Closed-walk bounds for the Γ-matrix Kitaev model on the square-hexagon-dodecagon lattice with the diameters of its hexagons, K = (3, 2, 3, 3)

Spins 3/2, each with five anticommuting Hermitian matrices Γ that square to 1, sit on the infinite square-hexagon-dodecagon lattice with the diameters of its hexagons. Its 2D cell has twelve sites (A1 to A12), and A8(0,1) is A8 shifted by (0,1) cells. Each cell's 24 bonds form four symmetry classes:
class 1, K₁ = 3: A1–A12, A2–A7, A3–A11, A4–A5, A6–A10, A8–A9 (making dimers)
class 2, K₂ = 2: A1–A8(0,1), A2–A4, A3–A6(1,0), A5–A7, A9–A12(0,−1), A10–A11(−1,0) (making dimers)
class 3, K₃ = 3: A1–A2, A3–A7, A4–A10, A5–A9, A6–A8, A11–A12 (making dimers)
class 4, K₄ = 3: A1–A3, A2–A11, A4–A8, A5–A6, A7–A12, A9–A10 (diameters, making dimers)
A site uses a different Γ for each of its bonds in H = Σ K ΓᵢΓⱼ. Bound the ground-state energy per site, e, without assuming a flux sector.

Bounds are rounded outwards (lower ones down, upper ones up), and any percentage after “over” down. Gaps come from the printed bounds.

Kitaev's mapping turns H into free Majorana fermions with conserved bond signs uᵢⱼ = −uⱼᵢ = ±1. For the best signs, e = −⟨|ε|⟩/2, averaged over the eigenvalues ε of Mᵢⱼ = iKuᵢⱼ. Row sums show |ε| ≤ 11. The moments μₙ = ⟨εⁿ⟩ count closed walks, and odd loops cancel against their reverses. Let w₁, w₂, w₃, w₄ be the mean product of iu around these loops, from −1 (π flux) to 1:
w₁: A1–A2–A11–A3, six squares a cell
w₂: A1–A2–A11–A12, six squares a cell
w₃: A1–A3–A11–A12, six squares a cell
w₄: A2–A4–A5–A7, three squares a cell
With ΣK² = 31 at A1,
  μ₂ = 31
  μ₄ = 1663 + 324w₁ + 324w₂ + 324w₃ + 72w₄
  μ₆ = 105283 + 42768w₁ + 42768w₂ + 42768w₃ + 10584w₄ + 16524v
where −1 ≤ v ≤ 1 averages the 36 further loops a cell that 6 steps can trace.

Cauchy–Schwarz gives e ≥ −√μ₂/2 ≥ −2.7839. An even polynomial that touches t = |ε| from above at 5 and 11/2 uses more:
  1666775 + 182271t² − 2208t⁴ + 16t⁶ − 1018710t = (t − 5)²(2t − 11)²(551 + 84t + 4t²) ≥ 0.
Averaging gives 1018710⟨|ε|⟩ ≤ 5329800 − 31104w₁ − 31104w₂ − 31104w₃ + 10368w₄ + 264384v, which is at most 5697864, at w₁ = −1, w₂ = −1, w₃ = −1, w₄ = 1 and v = 1. So e ≥ −52758/18865 > −2.7967.

For a trial sector, take u = 1 along each bond as listed, but −1 on A3–A7 and A4–A8, repeated in every cell. Then w₁ = 1, w₂ = −1, w₃ = −1 and w₄ = −1, and this sector has μ₄ = 1267 and μ₆ = 58735. Hölder's inequality gives e ≤ −√(μ₂³/μ₄)/2 ≤ −2.4245, and polynomials under |ε| of degree 8, 12 and 60 give −2.6058, −2.6480 and −2.6548. An uncertified band sum is −2.6548.

Any even polynomial above |ε| on [0, 11] bounds e from below once every loop is given its worst flux. A linear program picks one of each degree, and Sturm's theorem checks it. The last two columns describe the uncertified optimum, and like the gap they use the loop relations.
degree | loop types | e ≥ | with loop relations | relative gap to −2.6548 | touches at t | w₁, w₂, w₃, w₄
2 | 0 | −2.7839 | −2.7839 | 4.9% | 5.6 | –
4 | 4 | −2.7839 | −2.7314 | 2.9% | 5.3, 11.0 | −1, 1, −1, −1
6 | 11 | −2.7839 | −2.6636 | 0.33% | 3.8, 7.0 | −1, 1, −1, −1
8 | 24 | −2.7839 | −2.6607 | 0.22% | 3.7, 6.9, 11.0 | −1, 1, −1, −1
10 | 73 | −2.7839 | −2.6562 | 0.053% | 3.5, 6.5, 8.0 | 0.95, −0.98, −0.98, −0.98
12 | 227 | −2.7839 | −2.6555 | 0.026% | 3.5, 6.3, 7.5 | 0.58, −0.70, −0.88, −0.91
Loops of types 1 and 2 merge into one of type 3, whose sign is their product. That relation requires −w₁ − w₂ − w₃ ≤ 1. Without the relations, the optimum at degree 4 has w₁ = −1, w₂ = −1 and w₃ = −0.39, which makes the left side 2.39.

The best lower bound is the table's entry for degree 12 with loop relations, from a separate polynomial that isn't printed. So −2.6555 ≤ e ≤ −2.6548. At degree 12 with the loop relations, w₃ ≥ −0.61 would force e ≥ −2.6546, so over 80% of those squares have π flux. Only w₁, w₂ and w₃ were tested in this way.